Random springs in a harmonic rhombic chain: the zero-point energy

Atoms of mass 1 on the infinite rhombic chain (each hub A is linked to the next through two B sites in parallel) have one displacement x each. An A site (1/3 of all) has 4 neighbours, and a B site has 2 neighbours. A bond costs ½K(x_i − x_j)², with K = 1, and each site has a tether x². Independently, with probability 1/2, each bond has its stiffness multiplied by 1/4.
Bound the quantum ground-state energy per atom, e, with ħ = 1.

Bounds and ranges, including those in percent, are rounded outwards (lower ends down, upper ends up). Gaps and other percentages come from the printed bounds.

Let ξ = 1 or 1/4 be the factor on a bond's stiffness, so that ξ_k = ⟨ξᵏ⟩ = 5/8, 17/32, 65/128, 257/512. With D the force-constant matrix in mass-weighted coordinates, e = ½ tr √D per atom. This is 1.058215 to 1.058216 if every ξ = 1, and 0.813388 to 0.813389 if every ξ = 1/4. It is jointly concave in the ξ's and, as a trace norm, jointly convex in their square roots. By Jensen's inequality, the uniform crystal with ξ = 5/8 gives e ≤ 0.9454, and that with ξ = 9/16 = ⟨√ξ⟩² gives e ≥ 0.9249. Raising one ξ lowers D^(−1/2), and with it the slope of e in any other, so e is also concave in the probability. Two pure domains thus give e ≥ 1/2 × 1.058215 + 1/2 × 0.813388 ≥ 0.9358.

At most μ₀ = 1 mode per atom can have ω > 0. The moments μ_k = tr Dᵏ per atom are sums over closed walks on the springs. Staying on one has the weight K(1/m_i + 1/m_j), and stepping to another at the same atom ±K/m (a tether is a spring with one end fixed). Using one bond j times brings a factor ξ_j:
μ₁ = 2 + (8/3)ξ₁ = 11/3
μ₂ = 4 + (32/3)ξ₁ + (16/3)ξ₂ + (16/3)ξ₁² = 187/12
μ₃ = 8 + 32ξ₁ + 32ξ₂ + 32ξ₁² + (32/3)ξ₃ + 32ξ₁ξ₂ + 8ξ₁³ = 14495/192
μ₄ = 16 + (256/3)ξ₁ + 128ξ₂ + 128ξ₁² + (256/3)ξ₃ + 256ξ₁ξ₂ + 64ξ₁³ + (64/3)ξ₄ + (256/3)ξ₁ξ₃ + 48ξ₂² + 96ξ₁²ξ₂ + (32/3)ξ₁⁴ = 51735/128

Now 2e sums ω over the modes, and μ_k sums ω²ᵏ. By Hölder's inequality, e ≤ ½√(μ₀μ₁) ≤ 0.9575 and e ≥ ½√(μ₁³/μ₂) ≥ 0.8892. Polynomials that are nonnegative for ω ≥ 0 and have no odd power beyond ω, summed over the modes, do better:
(ω − 1.5)²(ω − 2.5)²(ω² + 8ω + 19.75) = ω⁶ − 20.75ω⁴ + 238.1875ω² − 480ω + 277.734375 ≥ 0, so 960e ≤ 277.734375μ₀ + 238.1875μ₁ − 20.75μ₂ + μ₃, or e ≤ 0.9409.
ω(ω − 1.5)²(ω − 2.5)²(316ω³ + 2528ω² + 7201ω + 7680) = 316ω⁸ − 5597ω⁶ + 36387.25ω⁴ − 129135.9375ω² + 108000ω ≥ 0, so 216000e ≥ 129135.9375μ₁ − 36387.25μ₂ + 5597μ₃ − 316μ₄, or e ≥ 0.9318.

Such polynomials with n double roots need the moments up to μ_2n, and the best roots are Gauss nodes. The moments are exact, from an expansion in the fluctuations of ξ with the listed number of terms.
n | μ_2n/μ_(2n−1) | terms | e ≥ | e ≤ | gap/upper bound | seconds from n − 1 to n
2 | 5.35 | 112 | 0.9362 | 0.9405 | 0.46% | 0.002
3 | 6.02 | 476 | 0.93947 | 0.93989 | 0.045% | 0.003
4 | 6.37 | 1818 | 0.939810 | 0.939848 | 0.0040% | 0.005
5 | 6.58 | 6394 | 0.939841 | 0.939846 | 0.00053% | 0.02
In all, 0.939841 ≤ e ≤ 0.939846.

The random mixture lies 0.431% to 0.433% above two pure domains. At other probabilities, with n = 9:
probability | μ₁ | μ₂ | e ≥ | e ≤ | excess over domains
0.1 | 67/15 | 6979/300 | 1.035171 | 1.035172 | 0.139% to 0.140%
0.25 | 25/6 | 973/48 | 1.000019 | 1.000020 | 0.301% to 0.303%
0.75 | 19/6 | 541/48 | 0.877648 | 0.877649 | 0.348% to 0.350%
0.9 | 43/15 | 2659/300 | 0.839342 | 0.839343 | 0.175% to 0.176%